A particle in a polyiamond of nine triangles

▲A ▼B ▲C ▼D ··
▼E ▲F ▼G ▲H ▼I

These equilateral triangles of side 1 are joined along their common edges. Bound the lowest eigenvalue λ₁ of the continuum −∇² with hard walls. Is the uncorrected Crouzeix–Raviart level a lower bound?

Bounds are rounded outwards (lower ones down, upper ones up), and the tabulated levels μ are rounded down. Gaps and percentages come from the printed numbers.

The area is 9√3/4, so Faber–Krahn gives λ₁ ≥ 4.662. Along the three lattice directions, chord lengths ℓ are at most (3, 2, 2) in E, F and G; (2, 2, 2) in A, B and C; (3, 2, 1) in H. Each chord costs at least π²/ℓ², |∇ψ|² is 2/3 of the three squared derivatives' sum, and no triangle, listed or not, has a smaller Σ1/ℓ² than the first, so λ₁ ≥ (2π²/3)(1/9 + 1/4 + 1/4) ≥ 4.020.

Crouzeix–Raviart functions are linear on each triangle and match only at edge midpoints. Their lowest level μ obeys μu = 16u − 4s, where s sums u over the other edges of an edge's two triangles. By Collatz–Wielandt, the largest s/u for any positive u on the 9 inner edges bounds μ from below:

edge | u | s | s/u ≤
AB | 33 | 24 + 67 = 91 | 2.758
AE | 24 | 33 + 34 = 67 | 2.792
BC | 67 | 33 + 58 + 95 = 186 | 2.777
CD | 58 | 67 + 95 = 162 | 2.794
CG | 95 | 67 + 58 + 71 + 69 = 265 | 2.790
EF | 34 | 24 + 71 = 95 | 2.795
FG | 71 | 95 + 34 + 69 = 198 | 2.789
GH | 69 | 95 + 71 + 25 = 191 | 2.769
HI | 25 | 69 | 2.760

So μ ≥ 16 − 4×95/34 = 82/17, from EF. Liu's bound 1/λ₁ ≤ 1/μ + (0.1893h)² allows for what such functions miss on triangles of side h. With h = 1 it gives λ₁ ≥ 4.112. From above, take a continuous piecewise linear ψ with these values on the lattice with h = 1/2, where dots lie on the wall:

     ·   ·   ·   ·   ·
   ·  11  14   8   ·
 ·  11  20  16   ·   ·   ·
   ·  11  14   8   2   ·
     ·   ·   ·   ·   ·

With Σψ² = 1543 and Σψψ′ = 3034 over neighbouring pairs, λ₁ ≤ 32(4629 − 3034)/(4629 + 3034) ≤ 6.661. On finer meshes, the same two methods give:

h | edges | μ | lower | upper | gap/upper | time
1/2 | 45 | 5.52127 | 5.261 | 6.654 | 21% | 6 ms
1/4 | 198 | 5.753 | 5.679 | 6.122 | 7.2% | 10 ms
1/8 | 828 | 5.8379 | 5.818 | 5.967 | 2.5% | 20 ms
1/16 | 3384 | 5.8698 | 5.8649 | 5.9176 | 0.89% | 0.1 s (also bounding λ₂ to λ₅)

Given λ₂ ≥ 13 from the last mesh, Lehmann–Goerisch with 781 quartic functions narrows this to 5.89080 ≤ λ₁ ≤ 5.89099.

At h = 1, μ ≈ 4.868. With λ₁ ≈ 5.8909, and from h = 1 to 1/16, μ/λ₁ − 1 is −17%, −6.3%, −2.3%, −0.90% and −0.36%. So μ isn't seen to exceed λ₁ on these meshes, though only Liu's term guarantees a bound. That term accounts for 41% of the slack at h = 1/2 and 19% at 1/16.